Bounds on the magnetization of the extended Hubbard model on the zigzag ladder at n = 7/5

Spin-½ electrons move on an infinite one-dimensional lattice. The bonds are of two types:
  α (first neighbours): j–(j+1), with t = 1, V = 3
  β (second neighbours): j–(j+2), with t = 0.8, V = 2.4
Each site has four bonds.

  H = Σ_bonds [−t T_ij + V n_i n_j] + Σ_sites U d_i,

with T_ij = Σ_σ (c†_iσ c_jσ + h.c.), n_i = n_i↑ + n_i↓ and d_i = n_i↑ n_i↓. Here U = 1. There are n = 7/5 electrons per site. Let m be twice the total Sᶻ per site, and e(m) the lowest energy per site at that m. How large can m be in a ground state, with and without a field term −b m?

Bounds are rounded outwards (lower ones down, upper ones up), the lines' intercepts down and trial values Φ up. Percentages come from the printed numbers, and the percentage of saturation is rounded up.

Lower bounds come from Anderson's argument. In a symmetry-averaged state equivalent terms have equal means, so one cell of H − μ Σ n_i − 2bSᶻ has the same mean as any cluster operator h with the same total coefficient for each type of term. That mean is at least the lowest level of h over all particle numbers. The coefficients are optimized on the sites 0 1 2 3, and then on 0 1 2 3 4 5 6, there with T_ij and S_i·S_j allowed on further pairs (S_i the spin at i), in 3 s a point. Upper bounds are from matrix-product states of bond dimension up to 56. The gap between the two is given relative to the energy 1.996 that the lowest trial state gains over uncorrelated sites, filled at random so as to minimize just the on-site terms. These have energy 10.984.

At m = 1/15, with sites numbered from 1 as listed, the coefficients on four sites, at μ = 20.28 and b = 0.88, round to
  h = −0.64(T_12 + T_34)/2 − 0.36 T_23 − 0.8(T_13 + T_24)/2 − 0.3(d_1 + d_4)/2 + 1.3(d_2 + d_3)/2 + 1.69(n_1 n_2 + n_3 n_4)/2 + 1.31 n_2 n_3 + 2.4(n_1 n_3 + n_2 n_4)/2 − 7.36(n_1 + n_4)/2 − 12.92(n_2 + n_3)/2 − 0.94(Sᶻ_1 + Sᶻ_4)/2 − 0.82(Sᶻ_2 + Sᶻ_3)/2.
With 0, 1, 2, … electrons the lowest levels are about 0.00, −7.18, −13.03, −17.01, −19.652, −19.660, −19.681, −19.43, −17.96. The proved minimum gives e ≥ −19.6811 + 20.28 × 1.4 + 0.88 × 1/15 ≥ 8.769. A separate certificate, not shown, has less rounded coefficients, and its own minimum over all particle numbers gives 8.776.

At m = 7/15, the coefficients on four sites, at μ = 17.79 and b = 2.17, round to
  h = −0.7(T_12 + T_34)/2 − 0.3 T_23 − 0.8(T_13 + T_24)/2 + 1.13(d_1 + d_4)/2 − 0.13(d_2 + d_3)/2 + 1.78(n_1 n_2 + n_3 n_4)/2 + 1.22 n_2 n_3 + 2.4(n_1 n_3 + n_2 n_4)/2 − 7.65(n_1 + n_4)/2 − 10.14(n_2 + n_3)/2 − 2.26(Sᶻ_1 + Sᶻ_4)/2 − 2.08(Sᶻ_2 + Sᶻ_3)/2.
The levels are about 0.00, −6.20, −10.85, −14.19, −16.00, −16.572, −16.567, −15.33, −12.98. The proved minimum gives e ≥ −16.5721 + 17.79 × 1.4 + 2.17 × 7/15 ≥ 9.346. A separate certificate with less rounded coefficients gives 9.350.

The table's other lower bounds, including all those on 7 sites, come from separate certificates that are not shown. Unless stated otherwise, what follows uses the better lower bound in each row. Full polarization is m = 3/5. Each certificate holds at every m, as a line of slope b below e(m).
m | lower bound, 4 sites | lower bound, 7 sites | upper bound | gap | the better bound's line
0 | 8.722 | 8.917 | 8.988 | 3.6% | 8.917 − 0.001m
1/15 | 8.776 | 8.961 | 9.023 | 3.1% | 8.874 + 1.296m
1/5 | 8.913 | 9.156 | 9.266 | 5.5% | 8.839 + 1.582m
1/3 | 9.096 | 9.374 | 9.495 | 6.1% | 8.815 + 1.675m
2/5 | 9.210 | 9.488 | 9.593 | 5.3% | 8.79 + 1.743m
7/15 | 9.350 | 9.604 | 9.732 | 6.4% | 8.788 + 1.748m
3/5 | 9.700 | 9.839 | 9.896 | 2.9% | –
At full polarization any large enough b will do, so no line is listed.

Without a field, no line may lie above a trial energy at the ground state's m. Here the state with m = 0 reaches 8.988, so m ≤ (8.988 − 8.874)/1.296 ≤ 0.09. That is 15% of saturation at most. By convexity and spin reversal e(0) is the minimum, so full polarization costs at least 9.839 − 8.988 = 0.851 and at most 9.896 − 8.917 = 0.979 per site. To beat the state with m = 1/15, saturation needs b ≥ (9.839 − 9.023)/(8/15) ≥ 1.530.

In a field, m minimizes e − bm. A line a + sm and a trial value Φ of e − bm then require a + (s − b)m ≤ Φ.
  At b = 0.3 the state with m = 0 reaches 8.988, so m ≤ (8.988 − 8.874)/(1.296 − 0.3) ≤ 0.12.
  At b = 0.7 the state with m = 1/15 reaches 8.977, so m ≤ (8.977 − 8.839)/(1.582 − 0.7) ≤ 0.16.
  At b = 1 the state with m = 1/15 reaches 8.957, so m ≤ (8.957 − 8.839)/(1.582 − 1) ≤ 0.21.
  At b = 1.4 the state with m = 1/15 reaches 8.930, so m ≤ (8.930 − 8.788)/(1.748 − 1.4) ≤ 0.41.

Convexity also brackets the field that holds a given m between chords (lower limits under 0.01 are left out):
  m = 1/15: b ≤ (9.896 − 8.961)/(8/15) ≤ 1.76
  m = 1/5: b ≥ (9.156 − 9.023)/(2/15) ≥ 0.99 and b ≤ (9.896 − 9.156)/0.4 ≤ 1.85
  m = 1/3: b ≥ (9.374 − 9.023)/(4/15) ≥ 1.31 and b ≤ (9.896 − 9.374)/(4/15) ≤ 1.96
  m = 2/5: b ≥ (9.488 − 9.023)/(1/3) ≥ 1.39 and b ≤ (9.896 − 9.488)/0.2 ≤ 2.04
  m = 7/15: b ≥ (9.604 − 9.023)/0.4 ≥ 1.45 and b ≤ (9.896 − 9.604)/(2/15) ≤ 2.19